Choosing N-representability conditions beyond P, Q and G: 8 electrons in 6 orbitals of the triplet [CH2]OC[O] with its H5–C1–O2–C3 dihedral at 90°

The triplet C₂H₄O₂ (SMILES [CH2]OC[O], with its heavy atoms numbered from the left), turned about its C1–O2 bond so that the dihedral H5–C1–O2–C3 is 90° (from 134°). Bond lengths in Å: C1–O2 1.36. We keep 8 electrons in 6 localized ROHF/6-31G orbitals of the triplet, and freeze the other 24. Filled in the mean field: 1 = σ(C1–O2), 2 = sp(O2), 3 = p(O2). Half filled: 4 = p(O4), 5 = p(C1). Empty: 6 = σ*(C1–O2).

H = Σ h_pq E_pq + ½ Σ (pq|rs)(E_pq E_rs − δ_qr E_ps), where E_pq = a_p†a_q + b_p†b_q, and a and b annihilate up and down electrons. Our bounds are for this finite model, defined by these rounded integrals, with h_pq = h_qp, (pq|rs) = (qp|rs) = (rs|pq) and all others zero. Repulsion integrals under 5 were replaced by their mean field. All energies are in millihartree.
h11 = −4872, h22 = −4596, h33 = −4379, h44 = −2094, h55 = −2766, h66 = −3425, h12 = −316, h13 = −4, h14 = −1, h15 = 17, h16 = 656, h23 = −13, h25 = −208, h26 = 63, h34 = −70, h35 = 73, h45 = 4, h46 = 1, h56 = 78
(11|11) = 826, (11|22) = 583, (11|33) = 642, (11|44) = 218, (11|55) = 458, (11|66) = 706, (22|22) = 865, (22|33) = 701, (22|44) = 207, (22|55) = 330, (22|66) = 529, (33|33) = 760, (33|44) = 224, (33|55) = 336, (33|66) = 557, (44|44) = 730, (44|55) = 189, (44|66) = 206, (55|55) = 561, (55|66) = 493, (66|66) = 674
(12|12) = 34, (13|13) = 60, (15|15) = 19, (16|16) = 178, (23|23) = 89, (25|25) = 25, (26|26) = 35, (35|35) = 5, (36|36) = 26, (56|56) = 32
(11|12) = 30, (11|16) = −103, (11|25) = 16, (11|26) = −46, (11|34) = 16, (11|35) = −9, (11|56) = −17, (22|12) = 30, (22|16) = −163, (22|23) = 6, (22|24) = 6, (22|25) = 96, (22|26) = 20, (22|34) = 18, (22|35) = −22, (22|56) = −14, (33|12) = 31, (33|16) = −170, (33|23) = 8, (33|25) = 61, (33|34) = 20, (33|35) = −24, (33|56) = −11, (44|12) = −8, (44|15) = 9, (44|16) = −10, (44|24) = −6, (44|34) = −24, (44|56) = 8, (55|12) = 5, (55|15) = −15, (55|16) = 81, (55|23) = −5, (55|25) = −36, (55|26) = −30, (55|34) = 5, (55|35) = 13, (55|56) = −15, (66|12) = 16, (66|16) = −36, (66|26) = −39, (66|34) = 13, (66|56) = −12
(12|15) = −6, (12|16) = −22, (12|25) = 7, (12|26) = −23, (12|56) = −15, (13|23) = 41, (13|35) = 5, (13|36) = −31, (13|56) = 5, (15|16) = −6, (15|26) = −6, (15|56) = 22, (16|25) = −43, (16|26) = −9, (16|34) = −6, (16|35) = 15, (23|35) = 11, (23|36) = −18, (25|26) = 9, (25|35) = −7

How cheaply can we bound the energy E of the lowest triplet to within 0.07? The variational 2-RDM (two-electron reduced density matrix) lower bound, or bootstrap, is a semidefinite program. Its unknowns are the one- and two-body moments (expectation values), and it minimizes ⟨H⟩ under conditions that the true state meets. The moments that it finds, the minimizer, need not be those of any state. They can be taken real, and averaged over spin rotations. For an open shell, averaging over rotations makes the program smaller but the bound weaker. We start with the sum rules ⟨N⟩ = 8, ⟨E_pq N⟩ = 8⟨E_pq⟩ and ⟨S²⟩ = 2, and with ⟨O†O⟩ ≥ 0 for every O that removes two electrons (the P condition), adds two (Q) or moves one (G). At each step we try further conditions, going on to larger ones, up to a limit, if none gains much. We shortlist them by their results, and from that list keep the cheapest that meets the target, or else the cheapest that gains at least half as much as the best.

For orbital 1, say, α1 = a1†a1, β1 = b1†b1, α1′ = 1 − α1, n1 = E11, m1 = 2 − n1, q1 = n1 − 1, S1 is its spin, and z1 and s1 project on zero and single occupation. A configuration lists the number of electrons in each orbital. The upper bound comes from a trial state, here the lowest triplet eigenvector, at −19097.475. Its main configurations, with their weights rounded down, are 222110 98.9%, 022112 0.62%, 122111 0.09%, 112121 0.09%, 112112 0.04%, 202112 0.03%. Numbers are computed in floating point unless they are called proved. Proved bounds are rounded outwards. Unproved energies and gains can be off by 1 in their last digit, as we round them so that they add up. Working uses the printed numbers, an expectation value given without working uses the unrounded moments, and a 0 may be a small number rounded.

Step 1. P, Q and G give −19099.192, which leaves a gap of 1.717. We show a few of the moments, rounded, in units of 10⁻⁴. We mostly pick ones that differ a lot from the trial state's, or that a test below depends on.
moment | meaning | trial state | minimizer
m1q4 | holes in σ(C1–O2) times excess electrons in p(O4) | 0 | 52
m3q4 | holes in p(O2) times excess electrons in p(O4) | 0 | 6
q4n6 | excess electrons in p(O4) times electrons in σ*(C1–O2) | 0 | 63
q5n6 | excess electrons in p(C1) times electrons in σ*(C1–O2) | 13 | −39
E61 | an electron from σ(C1–O2) to σ*(C1–O2) | 62 | 65
E61² | a pair from σ(C1–O2) to σ*(C1–O2) | −1575 | −1612
E65² | a pair from p(C1) to σ*(C1–O2) | −1 | −23
Against the trial state, the minimizer changes the terms of H that move no electrons by +2.06. Among the others, it saves most on moving an electron from σ(C1–O2) to σ*(C1–O2) (−1.53), then a pair from σ(C1–O2) to σ*(C1–O2) (−0.67), then two electrons from σ(C1–O2) and sp(O2) to p(C1) and σ*(C1–O2) (−0.66).

Erdahl's T1 condition is ⟨O†O + OO†⟩ ≥ 0 for any sum O of products of three annihilators. The three-body terms cancel. T2 is like T1, but for products of a creator followed by two annihilators. The negative eigenvalues of the whole T1 matrix, over spin orbitals, add up to −230 in those units, with most weight on products of the orbitals 156 (26%), 556 (24%), 144 (13%) and 146 (11%). Those of T2 add up to −1101, led by 6†56 (10%), 6†16 (10%), 1†15 (6%) and 5†16 (6%).

To find the numbered tests, we scan thousands of simple inequalities at the minimizer, and pick a few that it breaks, favouring short ones with a large estimated gain. For contrast, we sometimes add one that it meets.

(1) An orbital that is empty or doubly occupied acts as a spin ½ (Anderson's pseudospin), which adding a pair flips. W = ¼[(n5 − 1)(n6 − 1) + (E56² + E65²)] is a product of the pseudospins of p(C1) and σ*(C1–O2). It is ¼ or −¾ if neither is singly occupied, and otherwise 0. So W ≥ −¾(1 − s5).
⟨¾(1 − s5) + W⟩ = ⟨¾ − ¼ q5 − ¾ s5 + ¼ q5n6 + ½ E65²⟩ = 7500 − ¼(14) − ¾(9984) + ¼(−39) + ½(−23) = −12.75, which is impossible. The trial state gives 11.3.

(2) X = α4 + β4 − β3′ − β6 takes integer values, so X(X − 1) ≥ 0.
⟨½X(X − 1)⟩ = ⟨β3′ + β6 − β3′α4 − β3′β4 + β3′β6 + α4β4 − α4β6 − β4β6⟩ = 6 + 92 − 4 − 5 + 4 + 12 − 60 − 63 = −18, which is impossible. The trial state gives 2.5.

Braces limit O to some orbitals. Three sets in braces give the orbitals for each of O's three factors. We can ask that a few orbitals have a positive reduced density matrix, with only the electron numbers and spins that the other orbitals can complete. Its higher moments are new unknowns, shared with any other condition on those orbitals.
A condition's cost is its number of Lagrange multipliers: one for an equation or inequality, and r(r + 1)/2 for each spin block with r rows, which makes 2034 for P, Q and G. Its least eigenvalue is that of its matrix at the current minimizer, in the moments' units, with a row for each distinct product of operators. Its gain is the rise in the bound when we add it and solve again. A density matrix has a row for each allowed state. Higher moments are chosen to make the least eigenvalue as large as possible, even where kept conditions share them.
To search for good orbitals for a type of condition, we estimate the gains of many choices, solve with up to three of the most promising, and list the best. Other candidates may just take the orbitals of a numbered test. In all we solve with 14 conditions, and list 8.
condition | cost | least eigenvalue | gain
density matrix of {5,6} | 14 | −6.2 | 0.198
density matrix of {3,4,6} | 77 | −2.3 | 0.286
density matrix of {1,5,6} | 77 | −4.5 | 1.387
T1 on {1,6}{2,5}{1,5,6} | 115 | −30 | 0.688
(2) for every choice of orbitals | 120 | – | 0.235
T1 on {1,2,5,6} | 220 | −30 | 0.740
density matrices of {1,5,6}, {2,4,6} and {3,4,6} | 231 | −4.5 | 1.428
T2 on {1,5,6} | 423 | −40 | 1.000
We keep the density matrix of {1,5,6}, and the gap falls to 0.330.

Step 2. The unit is now 10⁻⁵.
moment | meaning | trial state | minimizer
q4 | excess electrons in p(O4) | 2 | 67
q4n6 | excess electrons in p(O4) times electrons in σ*(C1–O2) | 2 | 204
S1·S4 | spin correlation of σ(C1–O2) and p(O4) | 6 | 254
S4·S6 | spin correlation of p(O4) and σ*(C1–O2) | 33 | 301
E51E62 | electrons from σ(C1–O2) to p(C1) and from sp(O2) to σ*(C1–O2) | −1233 | −597

The negative eigenvalues of T1 add up to −1156, led by 146 (53%), 556 (14%), 144 (5%) and 156 (5%). Those of T2 add up to −4571, led by 4†16 (15%), 6†46 (14%), 1†14 (11%) and 6†56 (3%).

(3) While p(O4) holds one electron, the other orbitals have spin ½ or 3/2, to make 1 in all. Then S4·S = ½(S² + S4² − (S − S4)²) is 1 or −½. So S4·S ≤ s4.
⟨S4·S⟩ = ⟨¾ s4 + S1·S4 + S2·S4 + S3·S4 + S4·S5 + S4·S6⟩ = ¾(99932) + 254 + 20 + (−3) + 24553 + 301 = 100074
⟨s4 − S4·S⟩ = 99932 − 100074 = −142, which is impossible. The trial state gives 0.

(4) X = α4 + β4 − α6 takes integer values, so X(X − 1) ≥ 0.
⟨½X(X − 1)⟩ = ⟨α6 + α4β4 − α4α6 − β4α6⟩ = 856 + 68 − 579 − 379 = −34, which is impossible. The trial state gives 1.3.

(5) The spin of p(O4) can couple to σ*(C1–O2) only while that holds one electron, and S4·S6 is −¾ in a singlet and ¼ in a triplet. So S4·S6 ≤ ¼ s6.
⟨¼ s6 − S4·S6⟩ = ¼(241) − 301 ≈ −241, which is impossible. The trial state gives 25.9.

We solve with 15 conditions, and list 9.
condition | cost | least eigenvalue | gain
(5) alone | 1 | – | 0.002
(3) for every choice of orbitals | 6 | – | 0.040
density matrix of {4,6} | 14 | −121 | 0.014
(4) for every choice of orbitals | 30 | – | 0.011
density matrix of {1,4,6} | 77 | −53 | 0.045
density matrices of all pairs | 210 | −121 | 0.042
T1 on {1,5}{3,5}{1,2,6} | 218 | −57 | 0.063
T1 on {1,2,5,6} | 220 | −55 | 0.069
T2 on {1,4,6} | 423 | −330 | 0.034
We keep (3) for every choice of orbitals, and the gap falls to 0.290.

Step 3. The unit is now 10⁻⁴.
moment | meaning | trial state | minimizer
q4n6 | excess electrons in p(O4) times electrons in σ*(C1–O2) | 0 | 16
S1·S2 | spin correlation of σ(C1–O2) and sp(O2) | −6 | −8
S1·S4 | spin correlation of σ(C1–O2) and p(O4) | 1 | 28
S4·S6 | spin correlation of p(O4) and σ*(C1–O2) | 3 | 13
E51E62 | electrons from σ(C1–O2) to p(C1) and from sp(O2) to σ*(C1–O2) | −123 | −62

The negative eigenvalues of T1 add up to −102, led by 146 (52%), 556 (12%), 144 (8%) and 156 (6%). Those of T2 add up to −401, led by 4†16 (14%), 1†14 (14%), 6†46 (9%) and 6†44 (3%).

(6) W = S1·S2 − 3 S1·S4 vanishes unless σ(C1–O2) has an unpaired electron. If only orbital 2 has one too, W ≥ −¾, and if only 4 has, W ≥ −¾. If both have, W is −½ in the quartet and ½ ± ½√13 in the doublets. So, rounding down, W ≥ −(11/8) s1.
⟨(11/8) s1 + S1·S2 − 3 S1·S4⟩ = (11/8)(29) + (−8) − 3(28) ≈ −52, which is impossible. The trial state gives 29.4. Mixing in 52/81.4 ≈ 64% of the trial state would repair it, so alone it can close at most that much of the gap.

(7) W = ¼[(n4 − 1)(n6 − 1) − (E46² + E64²)] is a product of the pseudospins of p(O4) and σ*(C1–O2). It is ¼ or −¾ if neither is singly occupied, and otherwise 0. So W ≤ ¼(1 − s4).
⟨¼(1 − s4) − W⟩ = ⟨¼ + ¼ q4 − ¼ s4 − ¼ q4n6 + ½ E64²⟩ = 2500 + ¼(4) − ¼(9996) − ¼(16) + ½(0) = −2, which is impossible. The trial state gives 0.1.

We solve with 17 conditions, and list 10.
condition | cost | least eigenvalue | gain
(6) alone | 1 | – | 0.001
(7) alone | 1 | – | 0.009
density matrix of {4,6} | 14 | −4.6 | 0.027
T1 on {1,2,4} | 37 | −3.1 | 0.011
density matrix of {4,5,6} | 77 | −2.7 | 0.070
T1 on {5}{1,2,5}{2,3,5,6} | 135 | −5.4 | 0.068
density matrices of all pairs | 210 | −10 | 0.054
T1 on {1,2,5,6} | 220 | −4.6 | 0.061
density matrices of {1,2,4}, {1,4,6} and {4,5,6} | 231 | −3.9 | 0.082
T2 on {4,5,6} | 423 | −21 | 0.034
The last addition has raised the gain of the density matrix of {4,6} from 0.014 to 0.027. We keep the density matrix of {4,5,6}, and the gap falls to 0.220.

Step 4. The unit is now 10⁻⁵.
moment | meaning | trial state | minimizer
q4 | excess electrons in p(O4) | 2 | 55
s4 | p(O4) singly occupied | 99997 | 99945
S1·S4 | spin correlation of σ(C1–O2) and p(O4) | 6 | 216
E21 | an electron from σ(C1–O2) to sp(O2) | 376 | 396
E51E62 | electrons from σ(C1–O2) to p(C1) and from sp(O2) to σ*(C1–O2) | −1233 | −735
Against the trial state, the minimizer changes the terms of H that move no electrons by +0.465. Among the others, it saves most on moving two electrons from σ(C1–O2) and sp(O2) to p(C1) and σ*(C1–O2) (−0.155), then an electron from σ(C1–O2) to sp(O2) (−0.108), then a pair from p(O2) to σ*(C1–O2) (−0.095).

The negative eigenvalues of T1 add up to −682, led by 146 (47%), 156 (13%), 556 (9%) and 445 (6%). Those of T2 add up to −2816, led by 1†14 (15%), 4†16 (13%), 1†15 (5%) and 5†16 (4%).

(8) The spin of p(O2) can't pair fully with σ(C1–O2) and p(O4) at once. They have spin j ≤ 1, and its product with a spin ½ is at least −(j + 1)/2. So S3·(S1 + S4) ≥ −s3.
⟨s3 + S1·S3 + S3·S4⟩ = 36 + 1 + (−25) = 12, so it holds. The trial state gives 39.

T2′ extends T2 by letting each of its two squares add its own single annihilators, on any of the same orbitals, to O.
We solve with 20 conditions, and list 10.
condition | cost | least eigenvalue | gain
(8) alone | 1 | – | 0.000
density matrix of {1,4,6} | 77 | −26 | 0.010
density matrices of all pairs | 210 | −75 | 0.001
T1 on {1,2,5,6} | 220 | −24 | 0.018
density matrices of {1,4,5}, {1,4,6} and {2,3,5} | 231 | −26 | 0.016
T1 on {5,6}{1,2,5}{2,3,6} | 396 | −33 | 0.032
T2 on {1,4,6} | 423 | −183 | 0.006
T1 on {1,2,4,5,6} | 875 | −177 | 0.023
T1 on {1,2,3,5,6} | 875 | −35 | 0.065
T2′ on {1,2,6}†{2,5}{1,5,6} | 981 | −36 | 0.039
The last addition has cut the gain of the density matrices of all pairs from 0.054 to 0.001. We keep T1 on {1,2,3,5,6}, and the gap falls to 0.155.

Step 5.
moment | meaning | trial state | minimizer
z3 | p(O2) empty | 19 | 24
S1·S4 | spin correlation of σ(C1–O2) and p(O4) | 6 | 200
S3·S4 | spin correlation of p(O2) and p(O4) | 8 | −38
S4·S6 | spin correlation of p(O4) and σ*(C1–O2) | 33 | 56
E51E62 | electrons from σ(C1–O2) to p(C1) and from sp(O2) to σ*(C1–O2) | −1233 | −961

The negative eigenvalues of T1 add up to −486, led by 146 (65%), 456 (8%), 445 (7%) and 246 (6%). Those of T2 add up to −2204, led by 1†14 (17%), 4†16 (15%), 3†34 (4%) and 1†15 (3%).

(9) This tests the amplitude for moving an electron from sp(O2) to p(O2) with the T2 operators u = b3†a3a4, v = b2†a3a4 and w = b3†a2a4, writing (u,v) for ⟨u†v + vu†⟩.
(u,u) = ⟨α3β3′α4 + α3′β3α4′⟩ = ⟨α3′ − α3′β3′ − α3′α4 + β3′α4⟩ = 42 − 24 − 36 + 11 = −7, which is already impossible
(v,v) = ⟨β2′α3α4 + β2α3′α4′⟩ = ⟨α3′ − β2′α3′ + β2′α4 − α3′α4⟩ = 42 − 2 + 80 − 36 = 84
(w,w) = ⟨α2β3′α4 + α2′β3α4′⟩ = ⟨α2′ − α2′β3′ − α2′α4 + β3′α4⟩ = 141 − 2 − 68 + 11 = 82
(u,v) = ⟨b3†b2α3′ − b3†b2α4⟩ = 0 − 13 = −13
(u,w) = ⟨−a3†a2 + a3†a2β3′ + a3†a2α4⟩ = −31 + 0 + 18 = −13
(v,w) = ⟨−a3†b3†b2a2⟩ = −26
For O = 5u + v + w, (O,O) = 25(−7) + 84 + 82 + 10(−13) + 10(−13) + 2(−26) = −321, which is impossible. The trial state gives 269.

(10) Let T = S3 + S4, the spin of p(O2) and p(O4), and R = S − T. They must couple to spin 1, so T·S = ½(S² + T² − R²) is 0 if T² = 0, and otherwise has these ranges: T² = ¾, −½ to 1; T² = 2, −1 to 2. So 2 + 4 T² − 5 T·S ≥ 0.
⟨T²⟩ = ⟨¾ s3 + ¾ s4 + 2 S3·S4⟩ = ¾(36) + ¾(99988) + 2(−38) = 74942
⟨T·R⟩ = ⟨S1·S3 + S2·S3 + S3·S5 + S3·S6 + S1·S4 + S2·S4 + S4·S5 + S4·S6⟩ = −1 + 2 + 7 + 1 + 200 + 19 + 24760 + 56 = 25044
With T·S = T² + T·R, ⟨2 + 4 T² − 5 T·S⟩ = ⟨2 − T² − 5 T·R⟩ = 200000 − 74942 − 5(25044) = −162, which is impossible. The trial state gives 0.8.

We solve with 28 conditions, and list 12. From a long list like this one we also drop some at random, but never the best of all.
condition | cost | least eigenvalue | gain
(10) alone | 1 | – | 0.009
T2 on {2,3}†{4}{2,3} | 46 | −13 | 0.002
density matrix of {2,3,5} | 77 | −1.0 | 0.006
density matrices of all pairs | 210 | −66 | 0.002
density matrices of {1,4,6}, {2,3,4}, {2,3,5} and {3,4,5} | 308 | −24 | 0.016
T2 on {1,4,6} | 423 | −161 | 0.004
T2 on {2,3,4} | 423 | −13 | 0.002
T1 on {1,4,5}{4,5,6}{1,2,5,6} | 650 | −197 | 0.008
density matrices of {1,2,5,6} and {2,3,5,6} | 852 | −1.0 | 0.105
T1 on {1,2,4,5,6} | 875 | −197 | 0.008
all of T1 | 2695 | −198 | 0.014
T2′ on {1,2,5,6} | 2928 | −18 | 0.073
We keep the density matrices of {1,2,5,6} and {2,3,5,6}, and the gap falls to 0.050.

These five additions cost 1887, and meet the target. Leaving out each addition in turn would lose 0.000, 0.003, 0.002, 0.018 and 0.105. So T1 on {1,2,3,5,6}, the costliest that the target can spare, could now be dropped, which would save 875 and leave a gap of 0.068. For comparison, P, Q and G would leave 0.631 with all of T1 at a cost of 2695, or 0.003 with all of T2′ at a cost of 30201.

For the member of the multiplet with Sz = S, which S₊ annihilates, instead of the average over rotations, P, Q and G alone would cost 5772 and leave an energy gap of 0.026.

For the conditions that we kept, the Lagrange multipliers write H as a constant plus terms with nonnegative expectation values (a sum-of-squares certificate, too long to print). Rounding them and the trial state, checking in exact arithmetic and rounding the result outwards proves −19097.526 ≤ E ≤ −19097.475.
Evaluating the certificate in the trial state shows where the remaining gap is, rounded so as to add up: 0.008 in Q, 0.036 in G, 0.003 in T1 on {1,2,3,5,6} and 0.003 in the density matrices of {1,2,5,6} and {2,3,5,6}. The other conditions have under 0.001 each.